Ranking four arrangements of B₃¹³⁺ at R = 0.4 bohr

Two electrons move in the continuum around fixed charges Z = 5, 5 and 5. In atomic units Ĥ is the sum of h = −∇²/2 − ΣZ/r for each electron and the Coulomb energies among the electrons and among the centres. With R = 0.4, the shapes are:
(a) B(1), B(2) and B(3) lie on a line in that order, with spacing R (D∞h)
(b) B(1) and B(3) are each a distance R from B(2), at an angle of 90° (C2v, in the yz plane)
(c) B(1) and B(3) are each a distance R from B(2), at an angle of 120° (C2v, in the yz plane)
(d) B(1), B(2) and B(3) form an equilateral triangle of side R (D3h)
How are their lowest singlets and triplets ordered?

Bounds are rounded outwards (lower ones down, upper ones up). Widths come from the printed bounds.

Each shape's own Coulomb energy, and certified bounds on its lowest one-electron levels, are:

shape | centres' energy | lower bounds on the levels of h
(a) | 2·25/0.4 + 25/0.8 = 156.25 | 1σg −38.107, 1σu −29.338, 2σg −20.795
(b) | 2·25/0.4 + 25/0.5657 ≈ 169.19 | 1a₁ −40.230, 1b₂ −29.049, 2a₁ −25.026
(c) | 2·25/0.4 + 25/0.693 ≈ 161.08 | 1a₁ −38.928, 1b₂ −29.328, 2a₁ −22.911
(d) | 3·25/0.4 = 187.5 | 1a₁′ −42.951, 1e′ −27.876, 1a₂″ −20.517

The electrons' repulsion is positive, so filling those levels gives a lower bound, called bare. Bazley's bound restores part of the repulsion, by the Cauchy–Schwarz inequality 1/r₁₂ ≥ (Q r₁₂ Q)⁻¹ on a set Q of orbital pairs. Correlated Gaussians give the upper bound. If that lies below Bazley's bound ρ on the next level of the same symmetry (or a later one, if several are treated together), their residual, weighted by the inverse kinetic energy, gives a third lower bound (Temple and Lehmann). The lowest singlet has no node and so is totally symmetric, while for other spins the lower bounds are taken over every symmetry and Gaussians are tried in the likeliest. The leading configurations' weights are uncertified. Energies below include the centres' own, unrounded. Each enclosure's width is divided by the difference between the table's highest and lowest upper bounds, and braces group overlapping enclosures.

singlet | lowest found | bare | Bazley | best enclosure | width
(a) | ¹Σg⁺ (1σg)² over 99% | 80.036 | 83.014 | [83.1973692, 83.1973946] | 0.00012%
(b) | ¹A₁ (1a₁)² over 99% | 88.734 | 91.753 | [91.9742522, 91.9743157] | 0.00029%
(c) | ¹A₁ (1a₁)² over 99% | 83.228 | 86.210 | [86.4285811, 86.4286320] | 0.00023%
(d) | ¹A₁′ (1a₁′)² over 99% | 101.598 | 104.776 | [104.9714580, 104.9714791] | 0.000097%

So (a) < (c) < (b) < (d), with (a) the lowest of these by at least 3.2311865. Of 6 comparisons with the upper bounds, the bare bounds settle 6, Bazley's 6 and the best 6. Without the centres' energy the order is (d) < (b) < (c) < (a).

triplet | lowest found | bare | Bazley | best enclosure | width
(a) | ³Σu⁺ 1σg 1σu over 99% | 88.805 | 90.619 | [90.6453332, 90.6453620] | 0.00010%
(b) | ³B₂ 1a₁ 1b₂ over 99% | 99.915 | 101.887 | [101.9646131, 101.9646921] | 0.00028%
(c) | ³B₂ 1a₁ 1b₂ over 99% | 92.828 | 94.705 | [94.7750129, 94.7750711] | 0.00021%
(d) | ³E′ 1a₁′ 1e′ over 99% | 116.673 | 118.816 | [118.864877, 118.865258] | 0.0014%

So (a) < (c) < (b) < (d), with (a) the lowest of these by at least 4.1296509. Of 6 comparisons with the upper bounds, the bare bounds settle 6, Bazley's 6 and the best 6. Without the centres' energy the order is (d) < (b) < (c) < (a).